E⊗e Jahn–Teller model with split frequencies: lowest level of a sector

A doublet (σz = ±1, σ₊ = σ₋† = |↑⟩⟨↓|) couples to the two circular components a and b of an untruncated vibration. In units of a's quantum,
H = a†a + 1.5b†b + 0.2(aσ₊ + a†σ₋) + 0.2(b†σ₊ + bσ₋).
Enclose the lowest energy E among the states that H connects to |0,0,↓⟩ (no quanta in a, none in b).

Bounds are rounded outwards (lower ones down, upper ones up). Gaps, misses and percentage errors come from the printed numbers.

aσ₊ annihilates |0,0,↓⟩, and b†σ₊ and a†σ₋ alternately generate |0,0,↓⟩, |0,1,↑⟩, |1,1,↓⟩, |1,2,↑⟩, |2,2,↓⟩, …. In this chain d(n) = ⟨n|H|n⟩ and β(n) = ⟨n−1|H|n⟩², counting sites from 0.
|j,j,↓⟩: d(2j) = j + 1.5j = 2.5j, β(2j) = 0.04j.
|j,j+1,↑⟩: d(2j+1) = j + 1.5(j+1) = 2.5j + 1.5, β(2j+1) = 0.04(j+1).
Thus d = 0, 1.5, 2.5, 4, 5, 6.5, 7.5, 9, … and β = 0, 0.04, 0.04, 0.08, 0.08, 0.12, 0.12, 0.16, ….

For any weight q > 0, a link can lower the energy by at most qψ(n)² + (β/q)ψ(n−1)², by a completed square. So H ≥ diag R, with R(n) = d(n) − q(n) − β(n+1)/q(n+1) and q(0) = 0. The weights q(2j) = 1.25j and q(2j+1) = 1.25(j+1) give
R(2j) = 2.5j − 1.25j − 0.032 = 1.25j − 0.032,
R(2j+1) = 2.5j + 1.5 − 1.25(j+1) − 0.032 = 1.25j + 0.218.
So R = −0.032, 0.218, 1.218, 1.468, 2.468, … and E ≥ R(0) = −0.032.

Now keep sites 0 to 3 exact. Beyond site 3, R(n) ≥ R(4) = 2.468 ≥ x = −0.0266, so there the pivots of H − x, eliminated inwards by p(n) = d(n) − x − β(n+1)/p(n+1), are at least q(n). From q(4) = 2.5, rounding down:
p(3): 4.0266 − 0.08/2.5 → 3.9946
p(2): 2.5266 − 0.08/3.9946 → 2.5065
p(1): 1.5266 − 0.04/2.5065 → 1.5106
p(0): 0.0266 − 0.04/1.5106 → 0.0001
All are positive, so E ≥ −0.0266. The state ψ = (100, −13, 1) has Σψ² = 10170 and Σdψ² = 253.5 + 2.5 = 256, and the links subtract 2(1300√0.04 + 13√0.04) ≥ 525.2, so ⟨H⟩ ≤ (256 − 525.2)/10170 ≤ −0.0264.

The coupling lowers the level by S = d(0) − E ≈ 0.0265. Each row is a separate certificate, whose pivots keep more digits than the worked ones.
last site kept | lower (pivots) | upper (chain cut there) | gap/S | time
1 | −0.02677 | −0.02620 | 0.022 | 3 ms
2 | −0.0264823 | −0.0264787 | 1.4e-4 | 3 ms
3 | −0.026480911 | −0.026480892 | 7.2e-7 | 3 ms

The bound −0.032 misses by 21% of S, of which 81% is ⟨R⟩ − R(0) and 19% the dropped squares. Uncertified, ⟨a†a⟩ ≈ 1.10e-4, ⟨b†b⟩ ≈ 0.0173 and ⟨σz⟩ ≈ −0.966.

Second-order perturbation theory about site 0 gives 0 − 0.04/1.5 ≈ −0.026667, which is too low by 0.70% of S. Fourth order adds (0.04/1.5²)(0.04/1.5 − 0.04/2.5) ≈ 0.000190, and the sum, −0.026477, is too high by 0.015% of S.

With the couplings scaled by λ, new round weights, and the miss and S taken from each row's upper bound:
λ | bound from the least R | E | its miss/S
0.25 | −0.002000 | [−0.001666, −0.001665] | 20%
0.5 | −0.00800 | [−0.00666, −0.00665] | 20%
1.5 | −0.060000 | [−0.059083, −0.059082] | 1.6%
2 | −0.1280 | [−0.1039, −0.1038] | 23%
3 | −0.2400 | [−0.2271, −0.2270] | 5.7%